Two-dimensional Be³⁺ at 0.06 bohr from a hard wall, in an electric field of 1500: bounding the electron's mean position along the axis from both sides by a moment bootstrap

An electron moves in the xz plane at distance r from a nucleus of charge 4 fixed at the origin. An electric field of 1500 is parallel to z. A hard wall confines it to z ≥ −0.06. E is the ground-state energy. In atomic units
  H = −∇²/2 + V, with V = 1500z − 4/r.
Take it as known from a trial state that E ≤ 91.463. The trial state's other means are not bounds, however. The task is to bound the electron's mean position along the axis in the exact state, without a basis set.

The configurations are |z| ≤ r with z ≥ −0.06. The lowest state is unique and has no nodes, so it is a function of r and z. With Δ = ∇²,
  |∇r|² = 1, |∇z|² = 1, ∇r·∇z = z/r, Δr = 1/r, Δz = 0.
The quantity to bound is the mean of O = z. In the trial state, which comes from a large variational calculation, this mean is about 0.0340 (computed).

Let ψ be the lowest state, ⟨X⟩ the mean of X with weight |ψ|², and g = ∇ ln ψ. For any function f, ⟨f(H − E)⟩ = 0, which after integrating by parts reads
  ⟨f|g|²/2 + f(V − E) − Δf/4⟩ = 0.
For any vector field Y, integrating by parts gives
  ⟨Y·g + div Y/2⟩ = 0,
where div(h∇v) = ∇h·∇v + hΔv. Here Y and ∇f must stay bounded near the charges, have no jumps, and grow at most like a power, so that no boundary term is left. The bootstrap keeps a few of these identities, forgets that they come from a wave function, and allows any probability distribution of the configuration and of g that satisfies them. The bound is the most extreme mean of any allowed distribution. An identity that this distribution already satisfies can't improve it alone. One that it violates may not either, if other distributions tie with it. To prove a bound, add the identities with multipliers, so that f and Y become sums. Completing the square in g gives
  ⟨f(V − E) − Δf/4 + div Y/2 − |Y|²/(2f)⟩ ≤ 0, provided that f ≥ 0.
As f ≥ 0, this stays true with E raised to 91.463. Call the function in these brackets U. Then if O + U ≥ C everywhere, ⟨O⟩ ≥ C, and if O − U ≤ C everywhere, ⟨O⟩ ≤ C. “Proved” means that this was verified rigorously for all configurations by Bernstein subdivision. Proved bounds are rounded outwards. Limits are for ε → 0⁺, and a vanishing probability can still add to a mean that is large there. The distributions are rounded, so they meet even the kept identities only to within about 3% of their terms.

Each round scans a list of 26 simple identities for single additions, taking each f with its matching Y. It also looks for groups, by adding all the identities up to some degree and, if they gain, dropping the least useful in turn. It sets aside additions that gain too little, are numerically doubtful, or would bring more than 6 new identities or 14 in all. Of the rest it keeps the one with the largest estimate of ln(old gap/new gap)/(n + 1), even if another has a better bound. Here n is the number of identities added, and the gap is to the trial state's mean of O. Any other additions shown are picked afterwards, and only if their bounds are worse and don't nearly tie. The tests on the distributions also come afterwards, and play no part in the choice.

First the lower bound. Start with (1) and (2):
  (1) f = 1: ⟨|g|²⟩/2 + 1500⟨z⟩ − 4⟨1/r⟩ − E = 0.
  (2) Y = ∇r: ⟨∇r·g⟩ + ⟨1/r⟩/2 = 0.
These alone give nothing beyond the range of O itself (computed).

Round 1. Some of the candidate identities:
  (3) f = z³: ⟨z³|g|²⟩/2 − 3⟨z⟩/2 − 4⟨z³/r⟩ + 1500⟨z⁴⟩ − E⟨z³⟩ = 0.
  (4) Y = ∇z: ⟨∇z·g⟩ = 0.
  (5) Y = z³∇r: ⟨z³∇r·g⟩ + 2⟨z³/r⟩ = 0.
  (6) f = z: ⟨z|g|²⟩/2 + 1500⟨z²⟩ − 4⟨z/r⟩ − E⟨z⟩ = 0.
  (7) Y = z∇r: ⟨z∇r·g⟩ + ⟨z/r⟩ = 0.
Adding identities to those kept so far would give (computed):
  (4): no gain (meaning under about 1% of what is left to gain)
  (3) and (5): ⟨O⟩ ≥ −0.025
  (6) and (7): no gain
Keep (3) and (5). Leaving one of them out would give, for example (computed):
  (3) alone: ⟨O⟩ ≥ −0.029
With f = 0.000187 + 0.8z³ and Y = (0.0015 + 3z³)∇r, ⟨O⟩ ≥ −0.027 is proved.

Round 2. Some of the candidate identities:
  (8) Y = z²∇z: ⟨z²∇z·g⟩ + ⟨z⟩ = 0.
  (9) f = r: ⟨r|g|²⟩/2 − ⟨1/r⟩/4 − 4 + 1500⟨rz⟩ − E⟨r⟩ = 0.
  (10) Y = r∇r: ⟨r∇r·g⟩ + 1 = 0.
Adding identities to those kept so far would give (computed):
  (8): no gain
  (6): ⟨O⟩ ≥ −0.014
  (4): ⟨O⟩ ≥ −0.023
  (9) and (10): no gain
Keep (6). With f = 0.00007 − 0.0019z + 0.76z³ and Y = (0.0007 + 0.08z³)∇r, ⟨O⟩ ≥ −0.016 is proved.
One more round was tried, but did not end in a better proved bound.

Now the upper bound. Start with (1) and (2).
With f = 0.00067 and Y = 0.0054∇r, ⟨O⟩ ≤ 0.084 is proved.
The allowed distribution with the largest ⟨O⟩ is about this one (computed), which no wave function has:
  probability 0.82 at r = 0.1, z = 0.1 (along +z), with g = −8.06∇r
  probability 0.18 at r = 0.1, z = 0 (at 90° to +z), with g = −8.06∇r
  probability 6ε at r = ε, z = 0 (at the origin, at 90° to +z), with g = −8.06∇r

Round 1. Some of the candidate identities, tested on this distribution with E = 91.463:
  (4) as above.
    Here the left side is −6.61.
  (6) as above.
    Here the left side is 2.7 + 12.3 − 3.3 − 7.5 ≈ 4.2.
  (7) as above.
    Here the left side is −0.661 + 0.820 ≈ 0.159.
  (11) Y = z∇z: ⟨z∇z·g⟩ + 1/2 = 0.
    Here the left side is −0.661 + 0.500 ≈ −0.161.
  (9) as above.
    Here the left side is 3.2 − 4.0 − 4.0 + 12.3 − 9.1 ≈ −1.6.
  (10) as above.
    Here the left side is −0.81 + 1.00 ≈ 0.19.
  (12) f = r²: ⟨r²|g|²⟩/2 − 1 − 4⟨r⟩ + 1500⟨r²z⟩ − E⟨r²⟩ = 0.
    Here the left side is 0.32 − 1.00 − 0.40 + 1.23 − 0.91 ≈ −0.76.
  (13) Y = r²∇r: ⟨r²∇r·g⟩ + 3⟨r⟩/2 = 0.
    Here the left side is −0.081 + 0.150 ≈ 0.069.
Adding identities to those kept so far would give (computed):
  (4), (6), (7) and (11): ⟨O⟩ ≤ 0.061
  (4): no gain
  (9) and (10): no gain
  (6) and (7): ⟨O⟩ ≤ 0.072
  (12) and (13): no gain
Keep (4), (6), (7) and (11). Leaving one of them out would give, for example (computed):
  (4), (6) and (7) alone: ⟨O⟩ ≤ 0.071
  (4), (6) and (11) alone: ⟨O⟩ ≤ 0.066
With f = 0.000387 + 0.004z and Y = (0.0031 + 0.02z)∇r + (0.03z − 0.0018)∇z, ⟨O⟩ ≤ 0.062 is proved.

Round 2. Some of the candidate identities:
  (14) f = z²: ⟨z²|g|²⟩/2 − 1/2 − 4⟨z²/r⟩ + 1500⟨z³⟩ − E⟨z²⟩ = 0.
  (15) Y = z²∇r: ⟨z²∇r·g⟩ + 3⟨z²/r⟩/2 = 0.
Adding identities to those kept so far would give (computed):
  (9) and (10): no gain
  (8), (14) and (15): ⟨O⟩ ≤ 0.0405
Keep (8), (14) and (15). Leaving one of them out would give, for example (computed):
  (14) and (15) alone: ⟨O⟩ ≤ 0.0596
  (8) and (14) alone: ⟨O⟩ ≤ 0.0447
With f = 0.0001999 + 0.00363z + 0.023z² and Y = (0.0016 + 0.001z + 0.25z²)∇r + (−0.00184 + 0.01z + 0.6z²)∇z, ⟨O⟩ ≤ 0.0408 is proved.

Round 3. Some of the candidate identities:
  (16) f = rz: ⟨rz|g|²⟩/2 − 3⟨z/r⟩/4 − 4⟨z⟩ + 1500⟨rz²⟩ − E⟨rz⟩ = 0.
  (17) Y = rz∇r: ⟨rz∇r·g⟩ + 3⟨z⟩/2 = 0.
Adding identities to those kept so far would give (computed):
  (3) and (5): ⟨O⟩ ≤ 0.0379
  (12) and (13): no gain
  (16) and (17): no gain
  (9) and (10): no gain
Keep (3) and (5). Leaving one of them out would give, for example (computed):
  (3) alone: no gain
With f = 0.000174 + 0.00432z + 0.034z² + 0.007z³ and Y = (0.0014 + 0.007z + 0.23z² + 1.4z³)∇r + (−0.001307 + 0.015z + 0.77z²)∇z, ⟨O⟩ ≤ 0.0381 is proved.
One more round was tried, but did not end in a better proved bound.

Together, −0.016 ≤ ⟨O⟩ ≤ 0.0381.